Eight s and d bosons between the U(5), O(6) and SU(3) limits: the lowest L = 0 level

In the interacting boson model of a nucleus, eight bosons occupy one s and five d states. With n_d the number of d bosons, d̃_m = (−1)^m d_(−m) and T_k = [d† × d̃] coupled to rank k,
H = 65 n_d − Q·Q − T₄·T₄, Q = d†s + s†d̃ − 0.6 (√7/2) T₂,
in units of the quadrupole strength. Bound E, the lowest energy with angular momentum L = 0.

After allowing for any numerical error, bounds are rounded outwards (lower ones down, upper ones up), and gaps come from the printed numbers. In the pair matrices, diagonal elements are rounded down, and the others away from zero.

Q = 0.4 Q′ + 0.6 Q″ mixes generators of O(6) and SU(3), so Q·Q = 0.4 Q′·Q′ + 0.6 Q″·Q″ − 0.42 T₂·T₂. In the labels σ of O(6) and τ of O(5), Q′·Q′ = σ(σ + 4) − τ(τ + 3), while Q″·Q″ = C/2 − 3L(L + 1)/8 with the SU(3) Casimir C = λ² + μ² + λμ + 3λ + 3μ, and T₂·T₂ = [4n_d(n_d + 5) − 4τ(τ + 3) + L(L + 1)]/14. Also T₄·T₄ = 18n_d(n_d + 5)/35 − [3τ(τ + 3) + L(L + 1)]/14. So at L = 0, H = f − 0.4 σ(σ + 4) − 0.3 C, with f = (2206/35) n_d − (69/175) n_d² + (173/350) τ(τ + 3), and E is at least the sum of the parts' minima. This L allows τ = 0, 3, 6 with n_d = τ, τ + 2, …, and f is least at n_d = 0, τ = 0. With σ ≤ 8 and C ≤ 16·19 (at λ = 16, μ = 0), E ≥ 0 − 38.4 − 91.2 ≥ −129.60. The first two parts both conserve τ, and together are tridiagonal in n_d, since σ(σ + 4) = 8·12 − P†P with P = d̃·d̃ − s². At τ = 0 the diagonal is (−16, 102.08, 39096/175, 60896/175, 83264/175) and the off-diagonal −0.4·(√560, √840, √648, √176), with no eigenvalue below −16.76. Next, τ = 3 has none below 163.46 and τ = 6 none below 352.98. So E ≥ −16.76 − 91.2 ≥ −107.96.

H is also a sum over 28 pairs, once one-body terms are shared among 7 partners. On the pair states (s², d²) of spin 0, (sd, d²) of spin 2 and d² of spin 4, the pair Hamiltonian, rounded so that its lowest eigenvalues can only fall, is [−1.4286, −4.4722; −4.4722, 12.7314], [6.0814, 2.245; 2.245, 16.8328] and 17.2028, with lowest eigenvalues ≥ −2.7228, 5.6314 and 17.2028. So E ≥ 28·(−2.7228) ≥ −76.24. Fixing ⟨L·L⟩ = 0 gives −55.98. That optimum is no state, since its unrounded moments give ⟨T₃·T₃⟩ ≈ −0.78.

Squares of one-body operators can't be negative, so they can be subtracted from H first, as can any multiple of L·L, which vanishes in this sector. The best choice, rounded, is O₁†·O₁ + 1.771 L·L, with O₁ = −0.31 d†s + 2.28 s†d̃ + 0.29 (√7/2) T₂. The pair matrices become [−1.5659, −1.3113; −1.3113, 29.1257], [−1.5634, 1.1762; 1.1762, 22.9586] and −1.6126, with lowest eigenvalues ≥ −1.6219, −1.6197 and −1.6126. So E ≥ 28·(−1.6219) ≥ −45.42. Unrounded, the bound is −45.41. Reoptimized, it falls to −50.22 without the squares of rank 2, while any other one kind can be left out to these digits.

The lowest L = 0 states of the three symmetry limits, and diagonalization (105 states), give upper bounds. The relaxations' moments are uncertified.
source | bound on E | ⟨n_d⟩ | ⟨n_d²⟩ | ⟨Q·Q⟩ | ⟨T₄·T₄⟩
U(5) vibrator | ≤ −39.99 | 0 | 0 | 40.00 | 0
O(6) γ-soft rotor | ≤ 87.06 | 3.11 | 12.06 | 100.97 | 14.20
SU(3) rotor | ≤ 181.38 | 4.98 | 26.80 | 117.57 | 24.62
diagonalization | ≤ −45.35 | 0.10 | 0.21 | 51.63 | 0.37
with squares (30 ms) | ≥ −45.41 | 0.11 | 0.22 | 51.85 | 0.38
pairs and L·L (20 ms) | ≥ −55.98 | 0.26 | 2.07 | 70.76 | 2.07
So −45.41 ≤ E ≤ −45.35, with the lower bound from the unrounded squares, which aren't printed. Relative to the quadrupole energy 51.63, the gaps are 163% for the separate Casimirs, 121% for the tridiagonal bound, 21% for pairs with ⟨L·L⟩ fixed and 0.12% with squares.

Two lower bounds and the upper bound, for even L up to 8:
L | tridiagonal | with squares | E ≤
0 | −107.96 | −45.41 | −45.35
2 | −47.02 | −34.73 | 6.31
4 | 17.64 | −9.70 | 61.94
6 | 85.97 | 30.51 | 121.73
8 | 157.94 | 87.44 | 185.68
E(2) − E(0) lies between 10.62 and 51.72, and the ratio [E(4) − E(0)]/[E(2) − E(0)] between 1.21 and 10.11.